Lattice gas on the Shastry–Sutherland lattice, with a hard core, V₃, V₄, V₅ and V₆

The infinite Shastry–Sutherland lattice has sites (1,−2), (−2,−1), (2,1), (−1,2), repeated with periods (6,0) and (0,6), with metric R² = x² + y². Each site has an occupation n = 0 or 1, and H = Σ V nᵢnⱼ, counting each pair once, with couplings labelled by symmetry class. No two particles may form a pair of class 1 or 2.

class | R² | example | pairs per site
1 | 8 | (4,−1) to (2,1) | 1/2
2 | 10 | (2,1) to (−1,2) | 2
3 | 20 | (−2,−1) to (2,1) | 1
4 | 32 | (1,−2) to (5,2) | 1/2
5 | 34 | (1,−2) to (−4,1) | 2
6 | 36 | (−4,1) to (2,1) | 2

Bound the least energy per site E₀ at each density θ from 0 to close packing, for (V₃, V₄, V₅, V₆) = (4, −1, 2, 2), (5, −1, 4, 2) and (8, 1, 8, 8).

With spatial averages θ = ⟨n⟩ and P = ⟨nᵢnⱼ⟩, the energy per site is E = V₃P₃ + (1/2)V₄P₄ + 2V₅P₅ + 2V₆P₆. An inequality that holds in every state of a small cluster can be averaged over all the cluster's symmetry images. That makes it a linear constraint on these moments in any configuration, periodic or not. Below, a, b, c, … are the values on a cluster's sites, in order, and brackets give the classes of their pairs. Coexisting domains of two structures attain the chord between their points (θ, E). Kanamori's method proves a chord to be E₀ by writing E minus the chord as a sum of nonnegative terms.

For (4, −1, 2, 2), E = 4P₃ − (1/2)P₄ + 4P₅ + 4P₆. A search of periodic cells suggests these structures, with moments (θ, P₃, P₄, P₅, P₆):
I: the empty lattice; (0, 0, 0, 0, 0); E = 0
II: particles only where x − y ≡ 1, 2 mod 9 (12-site cell); (1/6, 0, 1/6, 0, 0); E = −1/12
III: particles only at (4,−7), (−1,−4), (7,−2), (2,1), (−7,2), (−2,5), (8,7), (−5,10), with periods (18,0), (0,18) (36-site cell); (2/9, 0, 2/9, 1/9, 0); E = 1/3
IV: particles only at (2,−5), (−7,−4), (−2,−1), (2,1), (8,1), (−5,4), (4,5), (−1,8), (−5,10), (7,10), with periods (18,0), (0,18) (36-site cell); (5/18, 1/9, 2/9, 1/9, 1/18); E = 1
V: particles only where 4x + 3y ≡ 1, 2, 4, 5, 13, 23 mod 30 (20-site cell); (3/10, 3/20, 1/5, 3/20, 1/20); E = 13/10
VI: particles only where y ≡ 1, 5 mod 9 (12-site cell); (1/3, 1/6, 1/3, 1/6, 1/6); E = 11/6

On the triangle a (1,−2), b (−1,2), c (5,2) [ab in class 3; ac in 4; bc in 6], the integer N = b+c−a has ⟨N⟩ = θ and ⟨N²⟩ = 3θ − 2P₃ − 2P₄ + 2P₆, so N(N−1) ≥ 0 gives L₁ = θ − P₃ − P₄ + P₆ ≥ 0.
Chord I–II is exact, as E + (1/2)θ = (1/2)L₁ + (9/2)P₃ + 4P₅ + (7/2)P₆ ≥ 0.
On the 6-site cluster a (1,−2), b (−2,−1), c (−4,1), d (2,1), e (−1,2), f (1,4) [ab, ad, bc, be, ce, de, df, ef excluded; ae, bd in 3; ac, bf, cf in 5; af, cd in 6], N = a+b+c+d+e+f has ⟨N⟩ = 6θ and ⟨N²⟩ = 6θ + 4P₃ + 6P₅ + 4P₆, so (N−1)(N−2) ≥ 0 gives L₂ = 1 − 6θ + 2P₃ + 3P₅ + 2P₆ ≥ 0.
Chord II–III is exact, as E − ((15/2)θ − 4/3) = (1/2)L₁ + (4/3)L₂ + (11/6)P₃ + (5/6)P₆ ≥ 0.
On a (1,−2), b (−2,−1), c (2,1), d (−1,2), e (1,4) [ab, ac, bd, cd, ce, de excluded; ad, bc in 3; be in 5; ae in 6], N = a+b+c+d+e has ⟨N⟩ = 5θ and ⟨N²⟩ = 5θ + 4P₃ + 2P₅ + 2P₆, so (N−1)(N−2) ≥ 0 gives L₃ = 1 − 5θ + 2P₃ + P₅ + P₆ ≥ 0.
On a (2,−5), b (5,−4), c (1,−2), d (7,−2), e (−2,−1), f (4,−1), g (2,1), k (8,1), l (−1,2), m (5,2), o (1,4), p (4,5), add these lines, whose means follow the arrows:
  −6(b + d + l + o) − 10(c + m) − 16(f + g) → −76θ
  3(bc + cl + dm + mo) + 2(af + eg + fk + gp) → 20P₃
  4cm − 6(ae + kp) → −8P₄
  6(bg + dg + fl + fo) → 24P₅
  6(ag + ef + fp + gk) + 3(bm + cd + co + lm) → 36P₆
  2(am + ck + cp + em) − 2(al + be + dp + ko) → 0, in a further class 7, with R² = 58
  2(bl + do) − 2(ak + ep) → 0, in a further class 9, with R² = 72
Over 187 allowed states the least sum is −16, so L₄ = 4 − 19θ + 5P₃ − 2P₄ + 6P₅ + 9P₆ ≥ 0.
Chord III–IV is exact, as E − (12θ − 7/3) = (1/6)L₁ + (2/3)L₂ + L₃ + (1/6)L₄ ≥ 0.
On a (1,−2), b (4,−1), c (2,1), d (−1,2), e (1,4) [ab, ac, bc, cd, ce, de excluded; ad in 3; bd, be in 5; ae in 6], N = a+b+c+d+e has ⟨N⟩ = 5θ and ⟨N²⟩ = 5θ + 2P₃ + 4P₅ + 2P₆, so (N−1)(N−2) ≥ 0 gives L₅ = 1 − 5θ + P₃ + 2P₅ + P₆ ≥ 0.
Chord IV–V is exact, as E − ((27/2)θ − 11/4) = L₃ + (1/4)L₄ + (3/4)L₅ ≥ 0.
On (−2,−1), (2,1), (1,4) [bc excluded; ab in 3; ac in 5], (b+c−a)(b+c−a−1) ≥ 0 gives L₆ = θ − P₃ − P₅ ≥ 0.
Chord V–VI is exact, as E − (16θ − 7/2) = (1/2)L₁ + 2L₃ + (3/2)L₅ + L₆ ≥ 0.
On (−4,1), (2,1), (1,4) [bc excluded; ac in 5; ab in 6], (b+c−a)(b+c−a−1) ≥ 0 gives L₇ = θ − P₅ − P₆ ≥ 0.
Also 1/3 − θ = (1/3)L₅ + (1/3)L₆ + (1/3)L₇, so VI is close-packed.

So at chemical potential μ the ground state has θ = 1/6 for −1/2 < μ < 15/2, θ = 2/9 for 15/2 < μ < 12, θ = 5/18 for 12 < μ < 27/2 and θ = 3/10 for 27/2 < μ < 16. A linear program at fixed θ also bounds E₀, starting from the range that the one-site moment leaves each term alone (Fréchet's inequalities). The table gives its bound at the θ of II, III, IV, V and VI as larger clusters are admitted, and the worst gap there, relative to |E| = 11/6 of VI.

θ | 1/6 | 2/9 | 5/18 | 3/10 | 1/3 | gap
each term alone (Fréchet) | −1/12 | −1/9 | −5/36 | −3/20 | −1/6 | 109%
plus L on ≤ 3 sites | −1/12 | −1/9 | −5/36 | −3/20 | −1/6 | 109%
plus L on ≤ 5 sites | −1/12 | 11/54 | 26/27 | 13/10 | 11/6 | 7.1%
plus L on ≤ 6 sites | −1/12 | 1/3 | 47/48 | 13/10 | 11/6 | 1.1%
plus L on ≤ 12 sites | −1/12 | 1/3 | 1 | 13/10 | 11/6 | 0

For (5, −1, 4, 2), E = 5P₃ − (1/2)P₄ + 8P₅ + 4P₆. The candidates are:
I: θ = 0, E = 0
II: θ = 1/6, E = −1/12
VII: particles only where x − y ≡ 2 mod 3 (4-site cell); (1/4, 0, 0, 0, 1/4); E = 1
VIII: particles only where 3x + 2y ≡ 1, 2, 10, 14, 22, 23, 26, 40 mod 42 (28-site cell); (2/7, 3/28, 2/7, 3/28, 3/28); E = 47/28
VI: θ = 1/3, E = 8/3

Chord I–II is exact, as E + (1/2)θ = (1/2)L₁ + (11/2)P₃ + 8P₅ + (7/2)P₆ ≥ 0.
On the sites of L₁, (a+b−c)(a+b−c−1) ≥ 0 gives L₈ = θ + P₃ − P₄ − P₆ ≥ 0.
Chord II–VII is exact, as E − (13θ − 9/4) = (9/4)L₂ + (1/2)L₈ + (5/4)P₅ ≥ 0.
On a (−1,−4), b (5,−4), c (1,−2), d (7,−2), e (−2,−1), f (4,−1), g (−4,1), k (2,1), l (−1,2), m (5,2), o (1,4), p (7,4), r (4,5), s (2,7), add:
  −(b + d + g + s) − 2(a + c + f + m + p) − 4(e + l + o + r) − 6k → −36θ
  3(cl + ek + kr + mo) + bc + dm → 14P₃
  −2cm → −2P₄
  2(ak + eo + kp + lr) + ag + bk + cg + dk + ms + ps → 14P₅
  2(al + op) + ef + fr + gk + ks → 8P₆
  be + dr − (cr + em) → 0, in class 7
  ao + lp − (ad + bp) → 0, in a further class 8, with R² = 68
  er − gs → 0, in class 9
Over 393 allowed states the least sum is −7, so L₉ = 7 − 36θ + 14P₃ − 2P₄ + 14P₅ + 8P₆ ≥ 0.
Chord VII–VIII is not proved: E − (19θ − 113/30) = (1/30)L₁ + (7/15)L₂ + (17/6)L₅ + (1/3)L₈ + (1/15)L₉ ≥ 0 falls 1/60 short, at moments (4/15, 1/10, 4/15, 1/15, 1/10) for which no structure was found.
Chord VIII–VI is exact, as E − ((83/4)θ − 17/4) = (1/8)L₁ + (1/2)L₃ + (15/4)L₅ + (3/8)L₈ ≥ 0.
So θ = 1/6 for −1/2 < μ < 13. This leaves out the structures next to an unproved chord. At θ = 1/3 the linear program's bound, with Fréchet's inequalities always kept, drops from 8/3 to 21/8 without L₃ and 127/60 without L₅. No other single L matters there.

For (8, 1, 8, 8), E = 8P₃ + (1/2)P₄ + 16P₅ + 16P₆. The candidates are:
I: θ = 0, E = 0
IX: particles only where 4x + y ≡ 0, 5 mod 15 (20-site cell); (3/20, 0, 0, 0, 0); E = 0
II: θ = 1/6, E = 1/12
X: particles only where x + y ≡ 1, 11 mod 12 (8-site cell); (1/4, 1/4, 0, 0, 0); E = 2
V: θ = 3/10, E = 9/2
VI: θ = 1/3, E = 41/6

Chord I–IX is exact, as E = 8P₃ + (1/2)P₄ + 16P₅ + 16P₆ ≥ 0.
On a (−1,−4), b (1,−2), c (−2,−1), d (4,−1), e (−4,1), f (2,1), g (−1,2), k (5,2), l (1,4), m (−2,5), o (4,5), p (2,7), add:
  −(b + c + d + k) − 2(e + p) − 3(f + g + l + m) → −20θ
  2(em + fo + kl + mp) + bg + cf → 10P₃
  3fm − bk → 2P₄
  2(be + el + go + gp + kp) + ae + cl + dg + dl → 14P₅
  2(ef + fp + gk + mo) + bl + cd + cm → 11P₆
  2km + bm − ck − 2bo → 0, in class 7
  2ep − 2co → 0, in class 9
  dm − ak → 0, in a further class 9′, with R² = 72
Over 170 allowed states the least sum is −3, so L₁₀ = 3 − 20θ + 10P₃ + 2P₄ + 14P₅ + 11P₆ ≥ 0.
Chord IX–II is exact, as E − (5θ − 3/4) = (1/4)L₁₀ + (11/2)P₃ + (25/2)P₅ + (53/4)P₆ ≥ 0.
On a (1,−2), b (−2,−1), c (4,−1), d (−4,1), e (2,1), f (−1,2), g (5,2), k (1,4), l (4,5), m (2,7), add:
  −2(b + d + l + m) − 4(a + c + g) − 6(e + f + k) → −38θ
  4(af + gk) + 3(be + el) → 14P₃
  2ag → 2P₄
  4(cf + ck) + 2(ad + bk + dk + fl + fm + gm) → 20P₅
  4(ak + fg) + 2(bc + cl + de + em) → 16P₆
  2dm − 2bl → 0, in class 9
Over 69 allowed states the least sum is −6, so L₁₁ = 3 − 19θ + 7P₃ + P₄ + 10P₅ + 8P₆ ≥ 0.
Chord II–X is exact, as E − (23θ − 15/4) = (3/4)L₁ + (5/4)L₁₁ + (7/2)P₅ + (21/4)P₆ ≥ 0.
On the rhombus a (1,−2), b (4,−1), c (2,1), d (5,2) [ab, ac, bc, bd, cd excluded; ad in 4], N = a+b+c+d has ⟨N⟩ = 4θ and ⟨N²⟩ = 4θ + 2P₄, so (N−1)(N−2) ≥ 0 gives L₁₂ = 1 − 4θ + P₄ ≥ 0.
On a (5,−4), b (1,−2), c (7,−2), d (−2,−1), e (2,1), f (−1,2), g (5,2), k (1,4), l (−2,5), m (4,5), add:
  a + c − (b + d + e + g + m) − 2(f + k + l) → −9θ
  bf + de + em + gk − (ab + cg) → 2P₃
  el → P₄
  dk + fm − (ae + ce) → 0, in class 5
  bk + dl + fg + lm → 4P₆
  bl + gl − (ad + cm) → 0, in class 7
Over 114 allowed states the least sum is −2, so L₁₃ = 2 − 9θ + 2P₃ + P₄ + 4P₆ ≥ 0.
On a (2,−5), b (−1,−4), c (5,−4), d (1,−2), e (7,−2), f (−2,−1), g (4,−1), k (−4,1), l (2,1), m (8,1), o (−1,2), p (5,2), r (1,4), s (7,4), t (4,5), add:
  −(k + r + s) − 2a − 3(b + c + f + o) − 4(d + p) − 8(g + l) → −41θ
  3(ag + fl) + cd + gm + lt → 9P₃
  dp − mt → 0, in class 4
  3(bg + bl + cl + go) + el + gr + gs + kr + ls − ae → 16P₅
  3(al + fg) + 2(cp + op) + gt + kl + lm → 13P₆
  2ap + fp − (ao + et + mr) → 0, in class 7
  gk − be → 0, in class 8
  2co − (am + ft) → 0, in class 9
  bp − ak → 0, in class 9′
Over 466 allowed states the least sum is −8, so L₁₄ = 8 − 41θ + 9P₃ + 16P₅ + 13P₆ ≥ 0.
Chord X–V is not proved: E − (50θ − 445/42) = (12/7)L₁ + (8/21)L₅ + (11/6)L₁₂ + (8/21)L₁₃ + (20/21)L₁₄ ≥ 0 falls 2/21 short, at moments (2/7, 1/6, 1/7, 5/42, 1/42) for which no structure was found.
Chord V–VI is exact, as E − (70θ − 33/2) = 6L₁ + 4L₃ + 6L₅ + (13/2)L₁₂ ≥ 0.
So θ = 3/20 for 0 < μ < 5 and θ = 1/6 for 5 < μ < 23. This leaves out the structures next to an unproved chord. At θ = 1/3 the linear program's bound drops from 41/6 to 13/2 without L₃, 419/66 without L₅ and 20/3 without L₁₂. No other single L matters there.

The searches whose results were kept took 0.9 s.